Dicke model of 50 + 2 qubits

Qubits with Pauli matrices X, Y, Z form groups of N = 50 and 2, and Σₛ sums over group s. They couple to an untruncated mode through q = a + a† and yₛ = ΣₛXᵢ/√Nₛ. In units of a's quantum,
H = a†a + 0.125Σ₁Zᵢ + Σ₂Zᵢ + 0.25qy₁ + 0.5qy₂.
Enclose the ground energy E over all spin sectors, and ⟨q²⟩.

Bounds are rounded outwards (lower ones down, upper ones up), and product states' energies are rounded up. Gaps come from the printed numbers.

With |A|² = A†A, a†a = |a − a†|²/4 + q²/4 − 1/2, so the commuting coordinates x = (q, y₁, y₂) have the potential xᵀKx/4, with K = [1, 0.5, 1; 0.5, 0, 0; 1, 0, 0]. The qubits' splittings are Δ = 0.25, 2. If each group were an oscillator (Holstein–Primakoff), the squared frequencies would be the eigenvalues of diag(1, 0.25, 2)(K + diag(0, 0.25, 2)), so z³ − 5.0625z² + 2.25z + 0.125 = 0 and z ≈ −0.0499, 0.549, 4.56. A negative root means that ⟨X⟩ = 0 is unstable at large N, so there is no estimate. A product state with ⟨X⟩ = 0.72, 0.792, and each mode in its best Gaussian state, gives E ≤ −8.9176. Ritz's method on 1488 permutation-symmetric states about it gives E ≤ −8.9716, a gain of C ≈ 0.0540.

From below, subtract |A|²/4 for one operator A on each mode and each qubit, as if the ground state were a Gaussian in x.
For a: A = (a − a†) + 0.929q + 0.562y₁ + 0.468y₂. Its commutator leaves (0.929 − 1)/2 = −0.0355.
For a qubit of group 1: A = −icY + 0.6(X − y₁/√50) + (0.171q + 0.148y₁ − 0.063y₂)/√50. Its own X has the weight 0.6 + (0.148 − 0.6)/50 = 0.59096, so c = 0.25/0.59096 ≈ 0.42304 makes the commutator supply 0.125Z. In the sum over the group, Σ(X − y/√N)² = N − y² and its cross terms cancel, so the group costs 50(c² + 0.6²)/4 ≤ 6.7371.
For a qubit of group 2: A = −icY + 1.818(X − y₂/√2) + (0.328q − 0.145y₁ + 1.755y₂)/√2. Its own X has the weight 1.818 + (1.755 − 1.818)/2 = 1.7865, so c = 2/1.7865 ≈ 1.1195, and the cost is 2(c² + 1.818²)/4 ≤ 2.2793.
Let W's rows be the linear forms in x that end each A. What is left of K is
K + diag(0, 0.6², 1.818²) − WᵀW = [0.000134, 0.000154, 0.000361; 0.000154, 0.001227, 0.000783; 0.000361, 0.000783, 0.002106].
That is positive semidefinite, with the nonzero pivots 1.3e-4, 0.0011, 0.0010, so E ≥ −0.0355 − 6.7371 − 2.2793 = −9.0519.

With more digits, and with parts of W left out:
restriction | lower bound | gap/C | time
no x in the mode's A (adiabatic) | −9.418 | 8.3 | 10 ms
W diagonal | −10.218 | 23 | 10 ms
no q in the qubits' A | −9.116 | 2.7 | 10 ms
no y in the mode's A | −9.400 | 7.9 | 10 ms
no restriction | −9.0428 | 1.3 | 10 ms

Re-optimized squares give H + 0.05q² ≥ −8.5477 and H − 0.05q² ≥ −10.0492. Subtracting E ≤ −8.9716 and dividing shows 8.478 ≤ ⟨q²⟩ ≤ 21.552 in the ground state, where a's vacuum has 1.

With one thing changed, and C taken afresh in each row:
change | product state's ⟨X⟩ | its energy | oscillator estimate | E | gap/C
mode–qubit couplings × 0.25 | 0, 0 | −8.2500000 | −8.2585346 | [−8.2585234, −8.2585162] | 8.5e-4
× 0.5 | 0, 0 | −8.25000 | −8.28712 | [−8.28688, −8.28673] | 0.0041
× 0.75 | 0, 0 | −8.2500 | −8.3555 | [−8.3523, −8.3503] | 0.020
× 1.5 | 0.949, 0.966 | −15.026 | unstable | [−15.093, −15.039] | 4.2
× 2 | 0.984, 0.99 | −25.2006 | unstable | [−25.2413, −25.2055] | 7.3
each N × 4 | 0.72, 0.792 | −35.670 | unstable | [−35.795, −35.721] | 1.5
each N × 20 | 0.72, 0.792 | −178.352 | unstable | [−178.477, −178.403] | 1.5